Anticommutation bounds for the Ising–Dzyaloshinskii–Moriya model on a 12-site fragment of the square lattice

With Pauli matrices X, Y, Z on 12 sites, H is the sum of
−2ZᵢZⱼ + XᵢYⱼ − YᵢXⱼ on i–j = 1–2, 2–3, 3–4, 3–5, 4–6, 5–6, 5–7, 6–8, 7–8, 7–9, 8–10, 9–10, 9–11, 11–12
Bound its lowest eigenvalue E₀.

Bounds, including those on the stars' eigenvalues, are rounded outwards (lower ones down, upper ones up). Percentages come from the printed bounds.

The 42 terms alone give E₀ ≥ −14×2 − 28×1 = −56. If strings P anticommute in pairs, (Σ cP)² = Σ c². Split H into such groups, and add up their minima:
  −2Z₁Z₂ − Y₂X₃ ≥ −√5
  X₁Y₂ ≥ −1
  −Y₁X₂ − 2Z₂Z₃ ≥ −√5
  X₂Y₃ − 2Z₃Z₄ + X₃Y₅ ≥ −√6
  X₃Y₄ + X₄Y₆ ≥ −√2
  −Y₃X₄ − 2Z₄Z₆ ≥ −√5
  −2Z₃Z₅ − Y₅X₆ + X₅Y₇ ≥ −√6
  −Y₃X₅ − 2Z₅Z₆ − Y₅X₇ ≥ −√6
  −Y₄X₆ + X₅Y₆ − 2Z₆Z₈ ≥ −√6
  −2Z₅Z₇ − Y₇X₈ + X₇Y₉ ≥ −√6
  X₆Y₈ − 2Z₇Z₈ + X₈Y₁₀ ≥ −√6
  −Y₆X₈ + X₇Y₈ − 2Z₈Z₁₀ ≥ −√6
  −2Z₇Z₉ + X₉Y₁₀ − Y₉X₁₁ ≥ −√6
  −Y₇X₉ − Y₉X₁₀ − 2Z₉Z₁₁ ≥ −√6
  −Y₈X₁₀ − 2Z₉Z₁₀ ≥ −√5
  X₉Y₁₁ − 2Z₁₁Z₁₂ ≥ −√5
  X₁₁Y₁₂ ≥ −1
  −Y₁₁X₁₂ ≥ −1
So E₀ ≥ −5×√5 − 3×1 − 9×√6 − √2 ≥ −37.640.

Halving some terms between two groups does better:
  −2Z₁Z₂ + 0.5X₂Y₃ ≥ −√4.25
  X₁Y₂ − Z₂Z₃ ≥ −√2
  −Y₁X₂ − Z₂Z₃ ≥ −√2
  0.5X₂Y₃ + X₃Y₄ − Z₃Z₅ ≥ −1.5
  −0.5Y₂X₃ − Z₃Z₄ − 0.5Y₃X₅ ≥ −√1.5
  −0.5Y₂X₃ − Y₃X₄ − Z₃Z₅ ≥ −1.5
  −Z₃Z₄ − Y₄X₆ ≥ −√2
  X₃Y₅ − 2Z₅Z₆ + X₅Y₇ ≥ −√6
  −0.5Y₃X₅ − 0.5Y₅X₆ − Z₅Z₇ ≥ −√1.5
  −2Z₄Z₆ + X₅Y₆ + X₆Y₈ ≥ −√6
  X₄Y₆ − 0.5Y₅X₆ − Z₆Z₈ ≥ −1.5
  −Z₅Z₇ − 0.5Y₇X₈ + 0.5X₇Y₉ ≥ −√1.5
  −Y₅X₇ − 2Z₇Z₈ − Y₇X₉ ≥ −√6
  −Z₆Z₈ − 0.5Y₇X₈ − Y₈X₁₀ ≥ −1.5
  −Y₆X₈ + X₇Y₈ − 2Z₈Z₁₀ ≥ −√6
  −Z₇Z₉ + X₉Y₁₀ − 0.5Y₉X₁₁ ≥ −1.5
  −Z₇Z₉ − Y₉X₁₀ + 0.5X₉Y₁₁ ≥ −1.5
  0.5X₇Y₉ − Z₉Z₁₀ + 0.5X₉Y₁₁ ≥ −√1.5
  X₈Y₁₀ − Z₉Z₁₀ ≥ −√2
  −Z₉Z₁₁ + X₁₁Y₁₂ ≥ −√2
  −Z₉Z₁₁ − Y₁₁X₁₂ ≥ −√2
  −0.5Y₉X₁₁ − 2Z₁₁Z₁₂ ≥ −√4.25
So E₀ ≥ −2×√4.25 − 6×√2 − 6×1.5 − 4×√1.5 − 4×√6 ≥ −36.306.

Or split H into stars, each with half of each of one site's bonds. Their lowest eigenvalues are at least −1.001 for {1,12}, −2.001 for {2,4,10,11} and −3.001 for {3,5…9}, so E₀ ≥ −28.012.

From above, take a stabilizer state with Z₁Z₂ = Z₂Z₃ = Z₃Z₄ = Z₃Z₅ = Z₄Z₆ = Z₅Z₇ = Z₆Z₈ = Z₇Z₉ = Z₈Z₁₀ = Z₉Z₁₁ = Z₁₁Z₁₂ = +1. Then Z₅Z₆ = Z₃Z₄·Z₃Z₅·Z₄Z₆ = +1, Z₇Z₈ = Z₃Z₄·Z₃Z₅·Z₄Z₆·Z₅Z₇·Z₆Z₈ = +1 and Z₉Z₁₀ = Z₃Z₄·Z₃Z₅·Z₄Z₆·Z₅Z₇·Z₆Z₈·Z₇Z₉·Z₈Z₁₀ = +1. The other 28 terms average 0, as each anticommutes with one of these (X₁Y₂ with Z₂Z₃, Y₁X₂ with Z₂Z₃, X₂Y₃ with Z₁Z₂, Y₂X₃ with Z₁Z₂, X₃Y₄ with Z₂Z₃, Y₃X₄ with Z₂Z₃, X₃Y₅ with Z₂Z₃, Y₃X₅ with Z₂Z₃, …). So E₀ ≤ −14×2 = −28.

A Lanczos vector on 4096 states certifies E₀ ≤ −27.99999. Relative to that upper bound, the groups are 30% off, the stars 0.043% and the stabilizer state <0.001%. A moment bound minimizes ⟨H⟩ requiring only ⟨O†O⟩ ≥ 0, for O in the span of 1 and:
  the 36 single Paulis (198 moments after symmetry): no gain over −56
  the 42 terms, knowing only which anticommute (Lovász): E₀ ≥ −36.095, 29% off
  the terms, with their true products (702 moments, 0.2 s): E₀ ≥ −28.0001, <0.001% off
  + all strings on a site or bond (1584 moments, 1 s): E₀ ≥ −28.0001, <0.001% off

Uncertified means of each type of term:
term | Lovász | last relaxation | a ground state
ZZ | 0.783 | 1.000 | 1.000
XY | −0.506 | 0.000 | 0.000
YX | 0.506 | 0.000 | 0.000